Three-photon Rabi model with a Kerr term: can a converged truncation be trusted?

A doublet (σz = ±1, σ₊ = σ₋† = |↑⟩⟨↓|) couples to an untruncated oscillator a. In units of a's quantum,
H = a†a + 1.5σz + 0.008a†²a² + 0.1(a³ + a†³)(σ₊ + σ₋).
Among the states that H connects to |0,↓⟩ (no quanta), the lowest level seems to settle when a few are kept. Is that plateau the sector's ground energy?

Bounds are rounded outwards (lower ones down, upper ones up). Gaps and percentages come from the printed numbers.

a³σ₊ annihilates |0,↓⟩, and a†³σ₊ and a†³σ₋ alternately generate |0,↓⟩, |3,↑⟩, |6,↓⟩, |9,↑⟩, |12,↓⟩, …. In this chain d(n) = ⟨n|H|n⟩ and β(n) = ⟨n−1|H|n⟩², counting sites from 0.
|6j,↓⟩: d(2j) = 6j − 1.5 + 0.008(6j)(6j−1) = 0.288j² + 5.952j − 1.5, β(2j) = 0.01(6j)(6j−1)(6j−2).
|6j+3,↑⟩: d(2j+1) = (6j+3) + 1.5 + 0.008(6j+3)(6j+2) = 0.288j² + 6.24j + 4.548, β(2j+1) = 0.01(6j+3)(6j+2)(6j+1).
Thus d = −1.5, 4.548, 4.74, 11.076, 11.556, 18.18, 18.948, 25.86, … and β = 0, 0.06, 1.2, 5.04, 13.2, 27.3, 48.96, 79.8, ….

Cut after sites 1, 2, 3, 4, 6 and 8, the chain gives the upper bounds −1.50990441, −1.51022802, −1.51025094, −1.51025310, −1.51025343 and −1.51025344.

Further along, a flat wave of alternating sign has about this energy:
n | (d(n) + d(n+1))/2 | β(n+1) | β(n+2) | mean d minus both √β
2 | 7.908 | 5.04 | 13.2 | 2.03
4 | 14.868 | 27.3 | 48.96 | 2.65
10 | 39.204 | 327.36 | 428.4 | 0.413
20 | 91.284 | 2382.66 | 2745.6 | −9.93
40 | 238.644 | 18157.26 | 19530 | −35.9
100 | 1026.324 | 275433.06 | 283723.2 | −31.1
200 | 3491.124 | 2181666.06 | 2214445.2 | 526
400 | 12740.724 | 17366532.06 | 17496889.2 | 4390

For any weight q > 0, a link can lower the energy by at most qψ(n)² + (β/q)ψ(n−1)², by a completed square. So H ≥ diag R, with R(n) = d(n) − q(n) − β(n+1)/q(n+1) and q(0) = 0. The weights q(2j) = 0.00625(6j)(6j−1) and q(2j+1) = 0.00625(6j+3)(6j+2) give
R(2j) = 0.288j² + 5.952j − 1.5 − 0.00625(6j)(6j−1) − 1.6(6j+1) = 0.063j² − 3.6105j − 3.1,
R(2j+1) = 0.288j² + 6.24j + 4.548 − 0.00625(6j+3)(6j+2) − 1.6(6j+4) = 0.063j² − 3.5475j − 1.8895.
So the lowest energy is E ≥ R(58) = −54.8215.

Now keep up to 107 sites exact. Positive Schur pivots on those sites prove each lower bound. With S = d(0) − E ≈ 45.4:
last site kept | lower (pivots) | upper (chain cut there) | gap/S | time
13 | −54.9 (tail) | −1.5 | 1.2 | 7 ms
25 | −54.9 (tail) | −3.0 | 1.1 | 8 ms
43 | −54.9 (tail) | −21.8 | 0.73 | 9 ms
62 | −54.2 (tail) | −38.3 | 0.35 | 10 ms
83 | −47.89 | −46.30 | 0.035 | 10 ms
106 | −46.93192 | −46.93158 | 7.5e-6 | 10 ms
(tail): set by the least R further out.

So the plateau is misleading: E lies at least 45.42 below −1.51025344. The last trial state peaks on site 68, |204,↓⟩, with ⟨a†a⟩ ≈ 207 and ⟨σz⟩ ≈ −0.003, where the chain cut after site 8 has ⟨a†a⟩ ≈ 0.00565 and ⟨σz⟩ ≈ −0.996 (uncertified). The first bound is short by 17% of S.